Casimir inequalities for the spin-1 Heisenberg isosceles triangular tube

Each cell n ∈ ℤ has spins aₙ, bₙ and cₙ of length 1 (ħ = 1), and

H = Σₙ [4 (aₙ·aₙ₊₁ + bₙ·bₙ₊₁ + cₙ·cₙ₊₁) + 3 (aₙ·bₙ + bₙ·cₙ) + 8 aₙ·cₙ].

Bound the ground-state energy per cell, e, in exact rationals by adding angular momenta.

Bounds and percentage ranges are rounded outwards (lower ends down, upper ends up). The gap and percentages come from the printed bounds.

Averaged over n, let x = ⟨aₙ·aₙ₊₁ + cₙ·cₙ₊₁⟩/2, y = ⟨bₙ·bₙ₊₁⟩, z = ⟨aₙ·bₙ + bₙ·cₙ⟩/2 and u = ⟨aₙ·cₙ⟩, so that e = 8x + 4y + 6z + 8u. A block here is two groups of spins, with one coupling inside each and one between them. The pairs in a group of total length A add up to [A(A + 1) − Σs(s + 1)]/2, and groups of lengths A ≥ B have a scalar product in [−B(A + 1), AB]. A block's lowest level, averaged over its images under the lattice's symmetries, is a linear inequality on the means, and a linear program combines these.

Single bonds give x ≥ −2, y ≥ −2, z ≥ −2 and u ≥ −2, so e ≥ −16 − 8 − 12 − 16 = −52.

Blocks of three spins:
- a₂·(a₁ + a₃) ≥ −1×(2 + 1), so x ≥ −3/2 (the last optimum had −2).
- a₁·(c₁ + a₂) ≥ −1×(2 + 1), so x + u ≥ −3 (was −4).
- b₂·(b₁ + b₃) ≥ −1×(2 + 1), so y ≥ −3/2 (was −2).
- With a₁ + c₁ of length 0, 1 or 2, b₁·(a₁ + c₁) + 2 a₁·c₁ is at least 0 − 4 = −4, −2 − 2 = −4 or −3 + 2 = −1, so z + u ≥ −2 (was −4).
Then e = 6x + 2(x + u) + 4y + 6(z + u) ≥ −9 − 6 − 6 − 12 = −33. An optimal point is x = −3/2, y = −3/2, z = −1/2, u = −3/2.

Blocks of four spins:
- a₂·(a₁ + c₂ + a₃) ≥ −1×(3 + 1), so 2x + u ≥ −4 (was −9/2).
Then e = 4x + 2(2x + u) + 4y + 6(z + u) ≥ −6 − 8 − 6 − 12 = −32. An optimal point is x = −3/2, y = −3/2, z = −1, u = −1. Such blocks of five or six gain nothing in x, y, z and u alone.

Bring in the uncoupled p = ⟨aₙ·bₙ₊₁ + bₙ·aₙ₊₁ + bₙ·cₙ₊₁ + cₙ·bₙ₊₁⟩/4, which must cancel in the end:
- With a₁ + c₁ + b₂ of length 0, 1, 2 or 3, 2 b₁·(a₁ + c₁ + b₂) + a₁·c₁ + a₁·b₂ + c₁·b₂ is at least 0 − 3 = −3, −4 − 2 = −6, −6 + 0 = −6 or −8 + 3 = −5, so 2y + 4z + u + 2p ≥ −6.
- With a₂ + b₂ + c₂ of length 0, 1, 2 or 3, (b₁ + b₃)·(a₂ + b₂ + c₂) + 3 (a₂·b₂ + a₂·c₂ + b₂·c₂) is at least 0 − 9 = −9, −3 − 6 = −9, −6 + 0 = −6 or −8 + 9 = 1, so 2y + 6z + 3u + 4p ≥ −9.
- With a₁ + c₁ of length 0, 1 or 2, −b₂·(a₁ + c₁) + a₁·c₁ is at least 0 − 2 = −2, −1 − 1 = −2 or −2 + 1 = −1, so u − 2p ≥ −2.
Then e = 4(2x + u) + (3/2)y + (3/4)(2y + 4z + u + 2p) + (1/2)(2y + 6z + 3u + 4p) + (7/4)(u − 2p) ≥ −16 − 9/4 − 9/2 − 9/2 − 7/2 = −123/4 = −30.75. An optimal point is x = −11/8, y = −3/2, z = −5/8, u = −5/4, p = 3/8.

Bring in the uncoupled q = ⟨bₙ·bₙ₊₂⟩, which must cancel in the end:
- With b₁ + a₂ + c₂ + b₃ of length 0, 1, 2, 3 or 4, 3 b₂·(b₁ + a₂ + c₂ + b₃) + b₁·a₂ + b₁·c₂ + b₁·b₃ + a₂·c₂ + a₂·b₃ + c₂·b₃ is at least −4, −9, −10, −10 or −9, so 6y + 6z + u + 4p + q ≥ −10.
- b₁·b₃ ≤ 1×1, so q ≤ 1.
Then e = 4(2x + u) + (2/3)(6y + 6z + u + 4p + q) + 2(z + u) + (4/3)(u − 2p) − (2/3)q ≥ −16 − 20/3 − 4 − 8/3 − 2/3 = −30. An optimal point is x = −3/2, y = −1, z = −1, u = −1, p = 1/2, q = 1.

All two-group blocks of up to six among seven consecutive spins (ordered a₁, b₁, c₁, a₂, …), with 10 unknowns, stay at −30. The uncoupled p and q were picked with hindsight, by trying subsets of the means in this program's certificate.

From above, take products of blocks in which two groups at full length are coupled to their least total spin. The projection theorem gives the moments, and a bond between blocks has their product. Periods of 1, 2 and 3 cells were searched.
- Single spins, repeated every two cells: point a₁, b₂, c₂ up and b₁, c₁, a₂ down. Then x = −1, y = −1, z = (−2×1 + 2×1)/4 = 0 and u = −1, so e ≤ −20.
- Pairs: nothing lower was found.
- Up to four spins, repeated every two cells: couple a₁ + c₂ (spin 2) with c₁ + a₂ (spin 2) to a singlet, so that, for example, ⟨a₁·c₁⟩ = −3/2; point b₁ up and b₂ down. Then x = (−2×3/2 + 2×0)/4 = −3/4, y = −1, z = 0 and u = −3/2, so e ≤ −22.

Numerically, weighted clusters of 8 spins certify e ≥ −28.835 (0.3 s for the best cluster tried), and a matrix-product state of bond dimension 32 certifies e ≤ −26.738 (3 s). The gap between the rational bounds −30 and −22 is 8.00, about 30% of |e| ≈ 26.738. By the numerical bounds, the rational lower bound's own error is 14 to 41% of that gap.

The matrix-product state has x = −1.031, y = −1.376, z = −0.131, u = −1.525, p = 0.096 and q = 0.704 (uncertified). Its excess over −30, which includes its own error, is the sum of each inequality's slack times its multiplier:

inequality | slack | multiplier | product
2x + u ≥ −4 | 0.413 | 4 | 1.652
6y + 6z + u + 4p + q ≥ −10 | 0.521 | 2/3 | 0.347
z + u ≥ −2 | 0.344 | 2 | 0.688
u − 2p ≥ −2 | 0.283 | 4/3 | 0.377
q ≤ 1 | 0.296 | 2/3 | 0.197

These products, from the rounded means, add up to 3.261.

With coupling J on the u bonds, e = 8x + 4y + 6z + Ju. Keep to coupled pairs. Other blocks then matter too:
- With a₁ + c₁ of length 0, 1 or 2, 2 b₁·(a₁ + c₁) + a₁·c₁ is at least 0 − 2 = −2, −4 − 1 = −5 or −6 + 1 = −5, so 4z + u ≥ −5.
- a₂·(a₁ + b₂ + a₃) ≥ −1×(3 + 1), so 2x + z ≥ −4.
- b₂·(b₁ + a₂ + b₃) ≥ −1×(3 + 1), so 2y + z ≥ −4.

J | optimal x, y, z, u | e ≥
0 to 10 | −3/2, −3/2, −1, −1 | −24 − J
10 to 16 | −1, −3/2, 0, −2 | −14 − 2J